Barta bounds for the 5dδ level of OB¹²⁺ at R = 0.6

An electron in ℝ³ has H = −½Δ − 8/r_A − 5/r_B in atomic units, with A and B fixed 0.6 apart. With ξ = (r_A+r_B)/0.6 and η = (r_B−r_A)/0.6, 5dδ is ρ²e^(2iφ)f(ξ)g(η), in cylindrical ρ and φ, where f has 2 nodes and g has no node. We enclose its energy E without any integral.

Bounds are rounded outwards (lower ones down, upper ones up). Gaps come from the printed bounds.

For E = −(50/9)p², 2r_Ar_B(H−E) acts on fg as the sum of
X = −(ξ²−1)∂² − 6ξ∂ + p²(ξ²−1) − 7.8ξ and Y = −(1−η²)∂² + 6η∂ + p²(1−η²) − 1.8η.
X's third eigenvalue α and Y's lowest β grow with p and cancel at 5dδ, so α + β ≥ 0 at some p proves E ≥ −(50/9)p². Barta's inequality, applied between the nodes, keeps them within the ranges of Xf/f and Yg/g for trial functions with the right numbers of nodes. These ratios have poles unless Xf and Yg vanish at the nodes.

From below, take p = 0.764, t = (ξ−1)/(ξ+1) in [0,1), and f = (ξ+1)^(2.105) e^(−0.764ξ)h(t). Then Xf/f has the term (1.528×5.105 − 7.8)ξ ≥ 0.00044, and the rest is −9.531 − 8.641t − [t(1−t)²h″ + (3 − 0.846t − 5.21t²)h′]/h. Put h = (t−0.5275)(t−0.7396)exp(∫v dt) with v ≈ 0.028 − 0.002t, which makes Xf vanish at 0.5275 and 0.7396. That makes the rest
0.127 − 0.033t + 0.020t² − 0.001t³ + 0.0001t⁴ − (4×10⁻⁶)t⁵,
whose turning and end values are 0.127 at t = 0, 0.112 at 0.90 and 0.112 at 1. Adding the ξ term's 0.00044, α ≥ 0.11.
Put g = exp(∫v dη) with v = 0.3. Then Yg/g = 0.584 − 1.8η − 0.584η² − (1−η²)(0.09) + 6η(0.3)
= 0.494 − 0.494η²,
whose turning and end values are 0.000 at η = −1, 0.494 at 0 and 0.000 at 1. So β ≥ 0.00, α + β ≥ 0.11, and E ≥ −(50/9)(0.764)² ≥ −3.243. Here and below, coefficients are shown rounded, but each step and value uses the exact ones.

From above, take p = 0.751, and f = (ξ+1)^(2.193) e^(−0.751ξ)h(t). Then Xf/f has the term (1.502×5.193 − 7.8)ξ ≤ −0.000114, and the rest is −9.8729 − 9.1952t − [t(1−t)²h″ + (3 − 0.618t − 5.386t²)h′]/h. Put h = (t−0.5406)(t−0.7471)exp(∫v dt) with v ≈ 0.0673 − 0.0179t, which makes Xf vanish at 0.5406 and 0.7471. That makes the rest
−0.5099 + 0.0604t − 0.0391t² − 0.0166t³ + 0.0030t⁴ − 0.0003t⁵,
whose turning and end values are −0.5099 at t = 0, −0.4910 at 0.58 and −0.5025 at 1. Adding the ξ term's −0.000114, α ≤ −0.491.
Put g = exp(∫v dη) with v = 0.314. Then Yg/g = 0.5640 − 1.8η − 0.5640η² − (1−η²)(0.0986) + 6η(0.314)
= 0.4654 + 0.084η − 0.4654η²,
whose turning and end values are −0.0840 at η = −1, 0.4692 at 0.09 and 0.0840 at 1. So β ≤ 0.470, α + β ≤ −0.021, and E ≤ −(50/9)(0.751)² ≤ −3.133.

At p = 0.764, α's floor 0.11 becomes −1.19 with the node 0.5275 at 0.5175, −6.21 with the node 0.5275 at 0.5375, −12.64 with the node 0.7396 at 0.7296 and −3.23 with the node 0.7396 at 0.7496. At p = 0.764, β's floor 0.00 becomes −1.80 without the coefficient 0.3. Without (ξ+1)^(2.105), Xf/f would fall like −3.216ξ and give no bound.

Tuning p, the nodes and the polynomials in the two exponents, of the listed degrees in t and η, gives these bounds on E. It starts from a fit to the finite-difference results below. The slack is how far the floors lie under α and β at the true p.
degrees | lower | upper | gap/(−E) | slack under α, β | time
2, 0 | −3.58 | −2.91 | 21% | 0.0001, 2 | 70 ms
2, 1 | −3.222 | −3.137 | 2.7% | 0.0001, 0.4 | 60 ms
3, 2 | −3.1499 | −3.1481 | 0.057% | 1×10⁻⁶, 0.005 | 60 ms
3, 3 | −3.148952 | −3.148924 | 0.00089% | 1×10⁻⁶, 3×10⁻⁵ | 50 ms
4, 4 | −3.1489488 | −3.1489430 | 0.00018% | <10⁻⁶, 2×10⁻⁵ | 70 ms

Finite differences, uncertified, give E ≈ −3.14895 and α = −β ≈ −0.4059, with f vanishing at t ≈ 0.539 and 0.746.